Sums of squares for a spin-½ chain with XX, ZZ and Z terms

Each site n ∈ ℤ has a spin ½, with Pauli matrices Xₙ, Yₙ, Zₙ, and

H = Σₙ [−XₙXₙ₊₁ − 0.5 (ZₙZₙ₊₁ + Zₙ)].

Bound the ground-state energy per site, e, by writing H as a constant plus squares.

Bounds are rounded outwards (lower ones down, upper ones up), but values after ≈ are rounded to the nearest. Gaps come from the printed numbers, unless stated otherwise.

Term by term, e ≥ −2. Anticommuting terms do better: (−X₁X₂ − 0.5Z₂Z₃)² = 1.25, which leaves −0.5Z₁, so e ≥ −0.5 − √1.25 ≥ −1.619.

A square A†A has a nonnegative mean, and a Pauli string's lies in [−1, 1]. Write ≃ for equality once summed over translates.
A = 6 − 3Z₂ − 4X₁X₂ − 2Z₂Z₃ has A†A = 65 − 36Z₂ + 12Z₃ − 48X₁X₂ − 24Z₂Z₃ ≃ 65 − 24Z₁ − 48X₁X₂ − 24Z₁Z₂.
The summand of H is then ≃ (1/48) A†A − 65/48, so e ≥ −65/48 ≈ −1.3542.

A better choice:
B = 3 − Z₂ − Z₁Z₂ − 3X₂X₃ − iX₂Y₃ has B†B = 21 + 2Z₁ − 6Z₂ − 6Z₃ − 6Z₁Z₂ − 18X₂X₃ − 2Y₂Y₃ − 2Z₁Y₂Y₃ ≃ 21 − 10Z₁ − 18X₁X₂ − 2Y₁Y₂ − 6Z₁Z₂ − 2Z₁Y₂Y₃.
C = 5 − 2Z₂ − 3X₁X₂ + iX₂Y₃ − 2Z₂Z₃ + iX₃Y₄ has C†C = 44 − 20Z₂ + 8Z₃ − 30X₁X₂ + 4Y₂Y₃ − 20Z₂Z₃ + 4Z₂Y₃Y₄ ≃ 44 − 12Z₁ − 30X₁X₂ + 4Y₁Y₂ − 20Z₁Z₂ + 4Z₁Y₂Y₃.
The summand of H is then ≃ (1/33) B†B + (1/66) C†C − 43/33 − (1/66) Z₁ − (1/66) Z₁Z₂, so e ≥ −43/33 − 1/66 − 1/66 = −4/3 ≈ −1.3333.

A better choice:
D = 12 − 3Z₄ − iX₁Y₂ − 5X₂X₃ − iX₂Y₃ − 2X₃X₄ − 5Z₃Z₄ − 4X₄X₅ has D†D = 225 + 20Z₃ − 72Z₄ − 120X₂X₃ − 48X₃X₄ − 20Y₃Y₄ − 120Z₃Z₄ − 96X₄X₅ + 20X₂X₄ + 16X₃X₅ − 10X₁Z₂X₃ + 40X₂X₃Z₄ − 4X₂Z₃X₄ + 40X₂X₃X₄X₅ ≃ 225 − 52Z₁ − 264X₁X₂ − 20Y₁Y₂ − 120Z₁Z₂ + 36X₁X₃ + 40X₁X₂Z₃ − 14X₁Z₂X₃ + 40X₁X₂X₃X₄.
E = 2 − Z₃ − iX₁Y₂ + iY₁X₂ − X₂X₃ − X₃X₄ − Z₃Z₄ has E†E = 10 − 4Z₃ + 2Z₄ − 2Z₁Z₂ − 4X₂X₃ − 4X₃X₄ − 2Y₃Y₄ − 4Z₃Z₄ + 2X₂X₄ − 2X₁Z₂X₃ ≃ 10 − 2Z₁ − 8X₁X₂ − 2Y₁Y₂ − 6Z₁Z₂ + 2X₁X₃ − 2X₁Z₂X₃.
F = 3 − 4Z₄ − 2iX₁Y₂ + 7X₂X₃ − iX₂Y₃ + 7iY₂X₃ − 4X₃X₄ − 4X₄X₅ + 2iY₁X₃ has F†F = 164 − 98Z₂ + 14Z₃ − 24Z₄ + 28Y₁Y₂ + 42X₂X₃ − 14Z₂Z₃ − 24X₃X₄ − 24X₄X₅ − 28X₁X₃ − 56X₂X₄ + 32X₃X₅ + 28X₁Z₂X₃ − 56X₂X₃Z₄ − 8X₂Z₃X₄ − 56X₂X₃X₄X₅ ≃ 164 − 108Z₁ − 6X₁X₂ + 28Y₁Y₂ − 14Z₁Z₂ − 52X₁X₃ − 56X₁X₂Z₃ + 20X₁Z₂X₃ − 56X₁X₂X₃X₄.
The summand of H is then ≃ 0.00371 D†D + 0.0005 E†E + 0.00265 F†F − 1.27435 − 0.01988 Z₁ − 0.00066 X₁X₂ + 0.001 Y₁Y₂ − 0.0147 Z₁Z₂ + 0.00324 X₁X₃ − 0.00006 X₁Z₂X₃, so e ≥ −1.31389, after subtracting the sizes of the leftover strings.

Matrix-product states of bond dimension χ give e ≤ −1.2528 (χ = 2) and −1.2568 (χ = 4 to 32). From its unrounded means, the best has ⟨D†D⟩ = 4.82, ⟨E†E⟩ = 1.2 and ⟨F†F⟩ = 8.96. With their weights these contribute 0.0179 + 0.0006 + 0.0237 = 0.0422 to its excess of about 0.0571 over −1.31389, and the leftover strings the rest. The best product state found has −1.1250, which puts the correlation energy at about 0.1318. Gaps to −1.2568 below are fractions of that.

A semidefinite program finds the best squares built from all strings, of limited length, in a window of sites, with leftover terms of H bounded by their size:

most factors | most sites spanned | window | strings | e ≥ | gap | time
1 | 1 | 4 | 13 | −1.586 | 250% | 0.02 s
1 | 1 | 12 | 37 | −1.578 | 244% | 0.03 s
2 | 2 | 4 | 40 | −1.301 | 34% | 0.03 s
2 | 2 | 10 | 112 | −1.2645 | 5.8% | 0.1 s
2 | 3 | 6 | 100 | −1.272 | 12% | 0.1 s
3 | 3 | 4 | 112 | −1.301 | 34% | 0.08 s
3 | 3 | 6 | 208 | −1.271 | 11% | 0.6 s
2 | 3 | 10 | 184 | −1.2613 | 3.4% | 0.6 s
3 | 3 | 8 | 304 | −1.2629 | 4.6% | 4 s
3 | 4 | 6 | 397 | −1.271 | 11% | 3 s

So −1.2613 ≤ e ≤ −1.2568. The lower bound comes from the row (2, 3, 10), by a separate certificate that is not printed. The row (2, 3, 10) falls from −1.2613 to −1.2642 when the squares may not use Yₙ anywhere, −1.2641 without Xₙ, −1.2617 without ZₙXₙ₊₁, −1.2617 without XₙZₙ₊₁, −1.2616 without XₙXₙ₊₂, −1.2616 without XₙXₙ₊₁ and −1.2615 without YₙZₙ₊₁. Dropping the identity alone widens its unrounded gap by under 2%. Other strings, which it uses no more than these, were not tested.

uncertified mean | best row's optimum | trial state
XₙXₙ₊₁ | 0.568 | 0.532
ZₙZₙ₊₁ | 0.691 | 0.723
Zₙ | 0.696 | 0.726
YₙYₙ₊₁ | −0.340 | −0.346
XₙXₙ₊₂ | 0.386 | 0.326
XₙXₙ₊₁Zₙ₊₂ | 0.348 | 0.351
XₙZₙ₊₁Xₙ₊₂ | 0.087 | 0.055
XₙXₙ₊₁Xₙ₊₂Xₙ₊₃ | 0.380 | 0.323